A one-dimensional cluster A₂B₂C with contact forces

The real line holds two bosons A of mass 2, two bosons B of mass 2 and one particle C of mass 9. H = Σpᵢ²/2mᵢ + Σgᵢⱼδ(xᵢ − xⱼ) over ten pairs (ħ = 1), where g(AA) = 2, g(AB) = −2, g(AC) = −2, g(BB) = 2 and g(BC) = −1. Is A₂B₂C stable, and where is the bottom E of its spectrum?

Decimal bounds, including those on the margin of stability, are rounded outwards (lower ones down, upper ones up). Percentages come from the printed bounds.

A pair of reduced mass μ has the cusp exp(−κ|x|), with κ = −μg: κ(AA) = −2 × 1 = −2, κ(AB) = 2 × 1 = 2, κ(AC) = 2 × 18/11 = 36/11, κ(BB) = −2 × 1 = −2 and κ(BC) = 1 × 18/11 = 18/11. So AB is bound at −½ × 2 × 2 = −2, AC is bound at −½ × 36/11 × 2 = −36/11 and BC is bound at −½ × 18/11 × 1 = −9/11.

Hall–Post: the internal kinetic energy is the sum of the pairs' relative ones with weights (mᵢ + mⱼ)/17, and each weight divides that pair's energy. Dropping the AA and BB repulsion leaves E ≥ −4 × 2/(4/17) − 2 × (36/11)/(11/17) − 2 × (9/11)/(11/17) = −5644/121 ≥ −46.6447.

Barta: E is at least the least Hψ/ψ of any positive ψ. The product ψ of the ten cusps cancels every δ, and decays in each gap at the rate a = Σκ of the pairs spanning it. With vᵢ = −∂ᵢ ln ψ/mᵢ, the 16 orderings up to reflection have
ordering | a | v | Hψ/ψ = −Σ½mv² | probability, rounded to sum to 1
AABBC | 58/11, 160/11, 112/11, 108/11 | −29/11, −51/11, 24/11, 2/11, 12/11 | −4670/121 | 0.0102
AABCB | 58/11, 160/11, 112/11, 40/11 | −29/11, −51/11, 24/11, 8/11, 20/11 | −4706/121 | 0.0274
AACBB | 58/11, 160/11, 124/11, 40/11 | −29/11, −51/11, 4/11, 42/11, 20/11 | −5678/121 | 0.0248
ABABC | 58/11, 54/11, 112/11, 108/11 | −29/11, 2/11, −29/11, 2/11, 12/11 | −2338/121 | 0.0301
ABACB | 58/11, 54/11, 112/11, 40/11 | −29/11, 2/11, −29/11, 8/11, 20/11 | −2374/121 | 0.0812
ABBAC | 58/11, 54/11, 94/11, 108/11 | −29/11, 2/11, −20/11, −7/11, 12/11 | −1942/121 | 0.0358
ABBCA | 58/11, 54/11, 94/11, 58/11 | −29/11, 2/11, −20/11, 4/11, 29/11 | −2158/121 | 0.0668
ABCAB | 58/11, 54/11, 54/11, 40/11 | −29/11, 2/11, 0, 7/11, 20/11 | −1294/121 | 0.1685
ABCBA | 58/11, 54/11, 54/11, 58/11 | −29/11, 2/11, 0, −2/11, 29/11 | −1690/121 | 0.0581
ACABB | 58/11, 94/11, 124/11, 40/11 | −29/11, −4/11, −15/11, 42/11, 20/11 | −3302/121 | 0.0421
ACBAB | 58/11, 94/11, 54/11, 40/11 | −29/11, −4/11, 20/11, 7/11, 20/11 | −1762/121 | 0.0968
BAABC | 40/11, 54/11, 112/11, 108/11 | −20/11, −7/11, −29/11, 2/11, 12/11 | −1942/121 | 0.0436
BAACB | 40/11, 54/11, 112/11, 40/11 | −20/11, −7/11, −29/11, 8/11, 20/11 | −1978/121 | 0.1178
BABAC | 40/11, 54/11, 94/11, 108/11 | −20/11, −7/11, −20/11, −7/11, 12/11 | −1546/121 | 0.0520
BACAB | 40/11, 54/11, 54/11, 40/11 | −20/11, −7/11, 0, 7/11, 20/11 | −898/121 | 0.1222
BBAAC | 40/11, 124/11, 94/11, 108/11 | −20/11, −42/11, 15/11, −7/11, 12/11 | −3086/121 | 0.0226
The least value, in AACBB, proves E ≥ −5678/121 ≥ −46.9257. The probabilities go as 1/Πa, halved for ABCBA and BACAB with no separate mirror image, and averaging with their unrounded values gives E ≤ −16.5085.

The v need not be a gradient. Squaring ∂ᵢ + mᵢvᵢ proves E ≥ −max Σ½mv² whenever the separation speeds of two neighbours, before and after their exchange, add up to at least −2g: −4 for AA, 4 for AB, 4 for AC, −4 for BB and 2 for BC. The optimum rounds to this, with v reversed and negated in mirror images.
ordering | v | Σ½mv²
AABBC | −1.36, −3.36, 1.6, −0.4, 0.78 | 18.597
AABCB | −1.47, −3.47, 0.96, 0.58, 1.4 | 18.5972
AACBB | −1.14, −3.14, 0.23, 2.61, 0.61 | 18.58145
ABABC | −2.89, −0.88, −1.84, 0.44, 1.15 | 18.65695
ABACB | −2.79, −1.15, −1.58, 0.77, 2.06 | 18.51465
ABBAC | −2.79, −0.09, −2.09, −0.37, 1.18 | 18.563
ABBCA | −2.81, 0.38, −1.62, 0.29, 2.74 | 18.55095
ABCAB | −2.98, −0.75, −0.09, 1.56, 2.6 | 18.67295
ABCBA | −3.05, −0.09, 0, 0.09, 3.05 | 18.6212
ACABB | −2.27, −0.52, 0.11, 3.27, 1.27 | 18.6876
ACBAB | −2.77, −0.5, 0.84, 1.68, 2.49 | 18.526
BAABC | −2.5, −0.51, −2.51, 0.57, 1.1 | 18.5801
BAACB | −2.62, −0.26, −2.26, 0.66, 2.13 | 18.5367
BABAC | −2.67, −1.37, −1.35, −0.43, 1.3 | 18.6182
BACAB | −2.85, −1.08, 0, 1.08, 2.85 | 18.5778
BBAAC | −1.18, −3.18, 0.8, −1.2, 1.05 | 18.54605
In ABCAB, for instance, AB has 2.23 + 1.77 = 4 with BACAB, BC has 0.66 + 1.34 = 2 with ACBAB, CA has 1.65 + 2.35 = 4 with ABACB and AB has 1.04 + 2.96 = 4 with ABCBA. Hence E ≥ −18.6876.

For an upper bound, let the rate in a gap depend freely on the two groups that it separates: a = 5.4 for A–AB₂C, 4.4 for B–A₂BC, 10.1 for C–A₂B₂, 12.6 for A₂–B₂C, 6.4 for AB–ABC, 9.2 for AC–AB₂, 10.3 for B₂–A₂C and 10.5 for BC–A₂B.
ordering | probability, rounded to sum to 1 | v | Σ½mv² | contacts Σga
AABBC | 0.0184 | −2.7, −3.6, 1.05, 0.2, 101/90 | 27.06 | 10.8 − 25.2 + 21 − 10.1 = −3.5
AABCB | 0.0422 | −2.7, −3.6, 1.05, 61/90, 2.2 | 28.26 | 10.8 − 25.2 − 10.5 − 4.4 = −29.3
AACBB | 0.0431 | −2.7, −3.6, 23/90, 2.95, 2.2 | 34.09 | 10.8 − 25.2 − 10.3 + 8.8 = −15.9
ABABC | 0.0362 | −2.7, −0.5, −2.05, 0.2, 101/90 | 17.45 | −10.8 − 12.8 − 21 − 10.1 = −54.7
ABACB | 0.0832 | −2.7, −0.5, −2.05, 61/90, 2.2 | 18.65 | −10.8 − 12.8 − 21 − 4.4 = −49
ABBAC | 0.0413 | −2.7, −0.5, −1.4, −0.45, 101/90 | 15.37 | −10.8 + 12.8 − 18.4 − 20.2 = −36.6
ABBCA | 0.0773 | −2.7, −0.5, −1.4, 19/45, 2.7 | 17.59 | −10.8 + 12.8 − 9.2 − 10.8 = −18
ABCAB | 0.1364 | −2.7, −0.5, 0, 1, 2.2 | 13.38 | −10.8 − 6.4 − 12.8 − 8.8 = −38.8
ABCBA | 0.0556 | −2.7, −0.5, 0, 0.5, 2.7 | 15.08 | −10.8 − 6.4 − 6.4 − 10.8 = −34.4
ACABB | 0.0590 | −2.7, −19/45, −0.55, 2.95, 2.2 | 21.94 | −10.8 − 18.4 − 20.6 + 8.8 = −41
ACBAB | 0.0949 | −2.7, −19/45, 1.4, 1, 2.2 | 15.89 | −10.8 − 9.2 − 12.8 − 8.8 = −41.6
BAABC | 0.0445 | −2.2, −1, −2.05, 0.2, 101/90 | 15.75 | −8.8 + 12.8 − 21 − 10.1 = −27.1
BAACB | 0.1020 | −2.2, −1, −2.05, 61/90, 2.2 | 16.95 | −8.8 + 12.8 − 21 − 4.4 = −21.4
BABAC | 0.0507 | −2.2, −1, −1.4, −0.45, 101/90 | 13.67 | −8.8 − 12.8 − 18.4 − 20.2 = −60.2
BACAB | 0.0837 | −2.2, −1, 0, 1, 2.2 | 11.68 | −8.8 − 12.8 − 12.8 − 8.8 = −43.2
BBAAC | 0.0315 | −2.2, −2.95, 0.55, −0.45, 101/90 | 19.71 | 8.8 − 20.6 + 18.4 − 20.2 = −13.6
The unrounded entries give E ≤ −17.4789, and sums of 3, 8 and 24 such functions, with identical particles told apart and then symmetrized, give −17.6017, −17.8210 and −17.8816 (3.9 s).

Against E ≤ −17.8816, relative gaps are 161% for Hall–Post, 162% for Barta and 4.0% for the unrounded v, whose bound is −18.5885 (50 ms). Dropping the AA repulsion lowers that to −22.760. Dropping the BB repulsion lowers that to −22.027. Uncertified, the optimum's multipliers (and the trial state) give probability 0.113 (0.131) to ABCAB, 0.084 (0.097) to ACBAB and 0.091 (0.092) to BAACB, the trial state's three likeliest orderings, while ⟨δ⟩ is 1.49 (1.70) for AA, 2.67 (2.61) for AB, 3.82 (3.77) for AC, 1.14 (1.41) for BB and 2.92 (3.00) for BC.

The same bound on the fragments gives thresholds of at least −12.7204 for B + A₂BC, at least −10.7564 for A + AB₂C, at least −10.0079 for AB + ABC, at least −6.8284 for AC + AB₂, at least −6.2967 for C + A₂B₂, at least −4.8696 for B₂ + A₂C, at least −4.3738 for BC + A₂B and at least −1.2174 for A₂ + B₂C. So A₂B₂C is stable, by at least 5.1612, or about 29% of |E|.